Bounds on the lowest ²A₁ and ⁴E levels of HeH₃²⁺ (regular tetrahedron, R = 1.5 bohr)

Three electrons move in the continuum around fixed nuclei: He, H(1), H(2) and H(3) form a regular tetrahedron of edge R, where R = 1.5. In atomic units Ĥ = h₁ + h₂ + h₃ + 1/r₁₂ + 1/r₁₃ + 1/r₂₃, with h = −∇²/2 − 2/r_He − 1/r_H(1) − 1/r_H(2) − 1/r_H(3). Energies omit the nuclear repulsion, 3·1/1.5 + 3·2/1.5 = 6. The point group is C3v, with He at (0, 0, 0.73), H(1) at (0.87, 0, −0.49), H(2) at (−0.43, 0.75, −0.49) and H(3) at (−0.43, −0.75, −0.49). In each of the sectors ²A₁ (totally symmetric) and ⁴E (transforming like x), the levels are E₀ ≤ E₁ ≤ …, with each multiplet counted once. Enclose E₀.

Bounds are rounded outwards (lower ones and ρ down, upper ones up). Percentage gaps come from the printed numbers.

The simplest bound unites the centres. With the hydrogen-like g_A = −∇²/2 − 5/r_A, h = (2/5)g_He + (1/5)g_H(1) + (1/5)g_H(2) + (1/5)g_H(3), so dropping the repulsion and filling each g's shells gives at least −28.125 for doublets (1s² 2s) and −18.75 for quartets (1s 2s 2p). The states of h below −0.63 are counted by the eigenvalues above 1 of its Birman–Schwinger kernel. Expanding that in 2024 Sturmians, with a bound on the rest, shows that eigenvalue number 30 is at most 0.942, so there are only 29: 10×a₁ + 9×e + a₂. Gaussian orbitals |i⟩ approximate those, and 3×a₁ + 2×e more allow for correlation. Bounds on their residuals prove h ≥ Σ eᵢ|i⟩⟨i| − 0.63(1 − P), where P projects on all 36. These are the main ones used below, with their radius about the centre of charge, their mean inverse distance from each kind of centre (which shows where they sit) and their e:

orbital | √⟨r²⟩ | ⟨1/r_He⟩ | ⟨1/r_H(1)⟩ | e
1a₁ | 0.984 | 1.79 | 0.80 | −4.154
2a₁ | 1.31 | 1.10 | 0.89 | −2.852
1e | 1.52 | 0.70 | 0.83 | −2.375
3a₁ | 2.35 | 0.64 | 0.48 | −1.683
4a₁ | 2.3 | 0.56 | 0.54 | −1.425
2e | 2.2 | 0.58 | 0.54 | −1.409
3e | 2.5 | 0.47 | 0.49 | −1.301
1a₂ | 3.9 | 0.30 | 0.31 | −0.771

Without repulsion a configuration has its bare energy, the sum of its e. Bazley's projection restores part of the repulsion: by Cauchy–Schwarz, 1/r₁₂ is at least the operator that is (Q r₁₂ Q)⁻¹ on a set Q of orbital pairs and 0 elsewhere. One use of it is to split Ĥ into pairs, as half the sum of hᵢ + hⱼ + 2/rᵢⱼ. Each term is then above −5.810 (³A₁) as a triplet and −6.488 (¹A₁) as a singlet. That gives (3/4)(−5.810 − 6.488) ≥ −9.224 for doublets, which have on average 3/2 pairs of each kind, and (3/2)(−5.810) ≥ −8.715 for quartets, whose three pairs are all triplets. With the three projected repulsions kept together, a state with an electron outside P is only known to lie above the other two electrons' bound plus that electron's −0.63. That is a ceiling on the bounds, at −7.329 − 0.63 = −7.959 for doublets and −6.391 − 0.63 = −7.021 for quartets. With all pairs in Q, the sectors with the lowest bounds are:

sector | lowest configuration | bare | configurations | E₀ ≥
²A₁ | (1a₁)² 2a₁ | −4.154 − 4.154 − 2.852 = −11.160 | 2875 | −8.850
²E | (1a₁)² 1e | −4.154 − 4.154 − 2.375 = −10.683 | 5181 | −8.526
²A₂ | (1a₁)² 1a₂ | −4.154 − 4.154 − 0.771 = −9.079 | 2303 | ceiling
⁴E | 1a₁ 2a₁ 1e | −4.154 − 2.852 − 2.375 = −9.381 | 2376 | −7.663
⁴A₂ | 1a₁ (1e)² | −4.154 − 2.375 − 2.375 = −8.904 | 1156 | −7.243
⁴A₁ | 1a₁ 2a₁ 3a₁ | −4.154 − 2.852 − 1.683 = −8.689 | 1232 | −7.217

The next bare energies in ²A₁ are (1a₁)² 3a₁ at −9.991, 1a₁ (2a₁)² at −9.858 and (1a₁)² 4a₁ at −9.733. The next bare energies in ⁴E are 1a₁ 2a₁ 2e at −8.415, 1a₁ 2a₁ 3e at −8.307 and 1a₁ 1e 3a₁ at −8.212. With Q limited to pairs of the lowest orbitals (40 s in all), the ceiling and the first two levels' bounds are:

orbitals | ²A₁ ceiling | E₀ ≥ | E₁ ≥ | ⁴E ceiling | E₀ ≥ | E₁ ≥
2 | −8.047 | −9.101 | −9.019 | −7.160 | −8.816 | −8.214
4 | −8.036 | −9.090 | −9.004 | −7.070 | −7.850 | −7.760
5 | −8.017 | −8.982 | −8.813 | −7.061 | −7.841 | −7.747
8 | −8.014 | −8.960 | −8.622 | −7.052 | −7.731 | −7.724
13 | −8.007 | −8.945 | −8.285 | −7.047 | −7.711 | −7.214
19 | −8.002 | −8.934 | −8.170 | −7.043 | −7.705 | −7.185
29 | −7.999 | −8.927 | −8.165 | −7.041 | −7.698 | ceiling
31 | −7.979 | −8.896 | −8.138 | −7.031 | −7.684 | ceiling
36 | −7.959 | −8.850 | −8.116 | −7.021 | −7.663 | ceiling

For a normalized ψ of K symmetrized correlated Gaussians, λ = ⟨Ĥ⟩ is an upper bound and r = (Ĥ − λ)ψ is the residual. If λ < ρ ≤ E₁, then (Ĥ − E₀)(Ĥ − ρ) ≥ 0, which gives Temple's E₀ ≥ λ − ‖r‖²/(ρ − λ). Even with half its kinetic energy, h is certified to stay above −6.4. So with T the electrons' kinetic energy and any s > 0, Ĥ + c ≥ (T + s)/2 for c = 19.2 + s/2. Dividing the product by Ĥ + c discounts the residual's short wavelengths, and gives the weighted bound E₀ ≥ λ − μ(ρ + c)/(ρ − λ) for a certified μ ≥ 2⟨r|(T + s)⁻¹|r⟩. Both norms are rounded up far enough to cover the rounding of λ.

²A₁ has ρ = −8.116, s = 5 and c = 21.7:

K | λ | ‖r‖² | μ | Temple's bound | weighted bound | seconds
1 | −8.281 | 9.10 | 0.580 | −63.5 | −56.031 | 0.3
2 | −8.534 | 8.03 | 0.272 | −27.8 | −17.374 | 0.5
4 | −8.630 | 5.93 | 0.160 | −20.2 | −12.859 | 1.2
8 | −8.700 | 5.44 | 0.0973 | −18.02 | −10.964 | 3.2
16 | −8.735 | 3.70 | 0.0363 | −14.72 | −9.532 | 8.8
32 | −8.750 | 1.92 | 0.0110 | −11.78 | −8.986 | 21
64 | −8.7550 | 1.19 | 0.00324 | −10.62 | −8.8239 | 79

In the last row ρ − λ = 0.6390, so the weighted bound subtracts 0.00324·13.584/0.6390 ≤ 0.0689.

⁴E has ρ = −7.021, s = 5 and c = 21.7:

K | λ | ‖r‖² | μ | Temple's bound | weighted bound | seconds
1 | −7.152 | 6.80 | 0.506 | −59.1 | −63.852 | 0.2
2 | −7.405 | 6.55 | 0.248 | −24.5 | −16.886 | 0.3
4 | −7.525 | 5.06 | 0.120 | −17.6 | −11.020 | 0.7
8 | −7.584 | 3.66 | 0.0594 | −14.09 | −9.133 | 2.0
16 | −7.612 | 2.43 | 0.0250 | −11.73 | −8.233 | 6.8
32 | −7.623 | 1.46 | 0.00902 | −10.05 | −7.843 | 23
64 | −7.6269 | 0.856 | 0.00262 | −9.04 | −7.6904 | 83

In the last row ρ − λ = 0.6059, so the weighted bound subtracts 0.00262·14.679/0.6059 ≤ 0.0635.

Here are the lower bounds together. In brackets is each one's gap to the best upper bound, relative to the ionization energy (the ion's ground energy, from a separate trial function, less this level's upper bound: −7.275 + 8.755 = 1.480 for ²A₁) and the mean electron repulsion (1.639 for ⁴E).

method | ²A₁ | ⁴E
united centres | −28.125 (1309%) | −18.75 (679%)
bare | −11.160 (163%) | −9.381 (107%)
pairs | −9.224 (32%) | −8.715 (66%)
Bazley, 36 orbitals | −8.850 (6.4%) | −7.663 (2.2%)
Temple | −10.62 (126%) | −9.04 (86%)
weighted | −8.8239 (4.7%) | −7.6904 (3.9%)
E₀ ∈ | [−8.8239, −8.7550] | [−7.663, −7.6269]

⁴E − ²A₁ is in [1.0920, 1.1970], and the first row whose bound on ⁴E proves that order is "pairs". Adding 6 for the centres puts ²A₁ above −2.824, at least 0.523 above separated ground-state He + H + H⁺ + H⁺ (at most −(2 − 5/16)² − 1/2 ≤ −3.347, by a screened 1s² trial function). Adding 6 for the centres puts ⁴E above −1.663, at least 1.337 above separated ground-state He⁺ + H + H + H⁺ (−2 − 1/2 − 1/2 = −3). The lowest doublet is ²A₁, as the same methods give ²E ≥ −8.526 and at least −7.959 in every other sector. The lowest quartet is ⁴E, as the same methods give ⁴A₂ ≥ −7.243 and ⁴A₁ ≥ −7.217. The last trial functions have these means, which are not bounds (Σ runs over the electrons or their pairs, and equivalent centres are averaged):

state | kinetic energy | r₁₂ | Σ1/rᵢⱼ | Σ1/r_He | Σ1/r_H(1)
²A₁ | 4.330 | 1.77 | 2.164 | 4.018 | 2.404
⁴E | 4.546 | 2.11 | 1.639 | 3.357 | 2.366